Cu⁷⁺ with a weaker or stronger exclusion principle

Cu⁷⁺ (titanium-like copper) has 22 electrons and a fixed nucleus, with H = Σᵢ(−½∇ᵢ² − 29/rᵢ) + W (continuum, nonrelativistic, atomic units), where W sums 1/rᵢⱼ over 231 pairs. Suppose that the electrons were fermions with g spin states: g = 2 is the real case, and g = 22 has the same lowest energy as bosons. Bound the lowest energy E(g) for g = 1, 2, 3, 6, 12 and 22.

Bounds on energies and on their ratios are rounded outwards (lower ones down, upper ones up). Gaps and percentages come from the printed numbers.

Without W, shell n holds gn² particles at −420.5/n²:

g | shell populations | Σ 1/(2n²) | E(g) ≥
1 | 1, 4, 9, 8 | 7/4 | −1471.8
2 | 2, 8, 12 | 8/3 | −2242.7
3 | 3, 12, 7 | 61/18 | −2850.1
6 | 6, 16 | 5 | −4205.0
12 | 12, 10 | 29/4 | −6097.3
22 | 22 | 11 | −9251.0

Smearing the 22 electrons to Gaussians of width s lowers their repulsion, and their difference from a screening charge (charges q shaped like exp(−r²/a²)) has a positive Coulomb energy. Dropping that square gives Onsager's inequality W ≥ Σᵢu(rᵢ) − D, with u(r) = maxₛ[Σq erf(r/√(a² + s²))/r − 1/(√(2π)s)] and D = ΣΣqq′/√(π(a² + a′²)). That leaves independent electrons, whose lowest levels we add up. This holds for every g, with g(2l + 1) places in each level of −½∇² − 29/r + u.

For g = 1, (q, a) = (1.1, 0.073), (3.3, 0.17), (8, 0.42), (9.5, 1.1) gives D ≤ 352.18 and, per electron, the lower bounds 1s −364.51, 2s −60.98, 2p³ −58.55, 3s −15.95, 3p³ −14.77, 3d⁵ −12.44, 4s −5.53, 4p³ −5.04, 4d⁴ −4.14, so E(1) ≥ −760.81 − 352.18 ≥ −1113.0. Hartree–Fock for 1s 2s 2p³ 3s 3p³ 3d⁵ 4s 4p³ 4d⁴ gives E(1) ≤ −1087.2.

For g = 2, (q, a) = (1.8, 0.053), (6, 0.16), (6.4, 0.41), (7.8, 0.72) gives D ≤ 551.44 (the unrounded sum of self-energies near 24.4, 89.8, 39.9, 33.7 and cross terms near 72.3, 31.4, 21.9, 98.5, 71.6, 68.0) and, per electron, the lower bounds 1s² −336.06, 2s² −47.08, 2p⁶ −42.73, 3s² −10.74, 3p⁶ −9.26, 3d⁴ −6.64, so E(2) ≥ −1126.26 − 551.44 ≥ −1677.7. Hartree–Fock for [Ar] 3d⁴ gives E(2) ≤ −1623.0.

For g = 3, (q, a) = (2.2, 0.045), (5.7, 0.14), (6.8, 0.26), (7.2, 0.7) gives D ≤ 708.63 and, per electron, the lower bounds 1s³ −314.85, 2s³ −39.04, 2p⁹ −33.37, 3s³ −9.27, 3p⁴ −7.74, so E(3) ≥ −1420.77 − 708.63 ≥ −2129.4. Hartree–Fock for 1s³ 2s³ 2p⁹ 3s³ 3p⁴ gives E(3) ≤ −2048.5.

For g = 6, (q, a) = (1.9, 0.03), (3.6, 0.06), (7.8, 0.18), (8.7, 0.33) gives D ≤ 1099.57 and, per electron, the lower bounds 1s⁶ −272.20, 2s⁶ −26.20, 2p¹⁰ −19.32, so E(6) ≥ −1983.60 − 1099.57 ≥ −3083.2. Hartree–Fock for 1s⁶ 2s⁶ 2p¹⁰ gives E(6) ≤ −2941.8.

For g = 12, (q, a) = (3, 0.027), (7.3, 0.056), (3.8, 0.16), (7.8, 0.34) gives D ≤ 1634.31 and, per electron, the lower bounds 1s¹² −219.27, 2s¹⁰ −21.74, so E(12) ≥ −2848.64 − 1634.31 ≥ −4483.0. Hartree–Fock for 1s¹² 2s¹⁰ gives E(12) ≤ −4238.2.

For g = 22, (q, a) = (3.4, 0.025), (11.9, 0.052), (6.7, 0.11) gives D ≤ 3192.26 (the unrounded sum of self-energies near 184, 1086, 163 and cross terms near 791, 228, 739) and, per electron, the lower bounds 1s²² −129.78, so E(22) ≥ −2855.16 − 3192.26 ≥ −6047.5. Hartree–Fock for 1s²² gives E(22) ≤ −5608.0. By hand, 22 copies of exp(−ζr) with ζ = 29 − 5 × 21/16 = 22.4375 give −22ζ²/2 ≤ −5537.8.

Each gap, split by evaluating the steps in the determinant, against its exchange and self-interaction energy X (uncertified):

g | gap | gap/upper bound's size | smearing loss | dropped square | the rest | X | gap/X
1 | 25.8 | 2.4% | 9.5 | 15.9 | 0.4 | 48.7 | 0.53
2 | 54.7 | 3.4% | 24.2 | 29.8 | 0.7 | 61.3 | 0.89
3 | 80.9 | 3.9% | 36.9 | 42.8 | 1.2 | 70.2 | 1.2
6 | 141.4 | 4.8% | 63.9 | 75.7 | 1.8 | 88.2 | 1.6
12 | 244.8 | 5.8% | 106.3 | 134.7 | 3.8 | 109 | 2.2
22 | 439.5 | 7.8% | 179.8 | 252.9 | 6.8 | 147 | 3.0

Thomas–Fermi theory would make E proportional to g^(2/3), which ratios of the bounds can test.

g | (g/2)^(2/3) | E(g)/E(2), certified | that scaling is
1 | 0.630 | 0.648 to 0.686 | too small
3 | 1.310 | 1.221 to 1.313 | not refuted
6 | 2.080 | 1.753 to 1.900 | too large
12 | 3.302 | 2.526 to 2.763 | too large
22 | 4.946 | 3.342 to 3.727 | too large

So the exclusion principle costs Cu⁷⁺ between 3930.3 and 4424.5 hartree.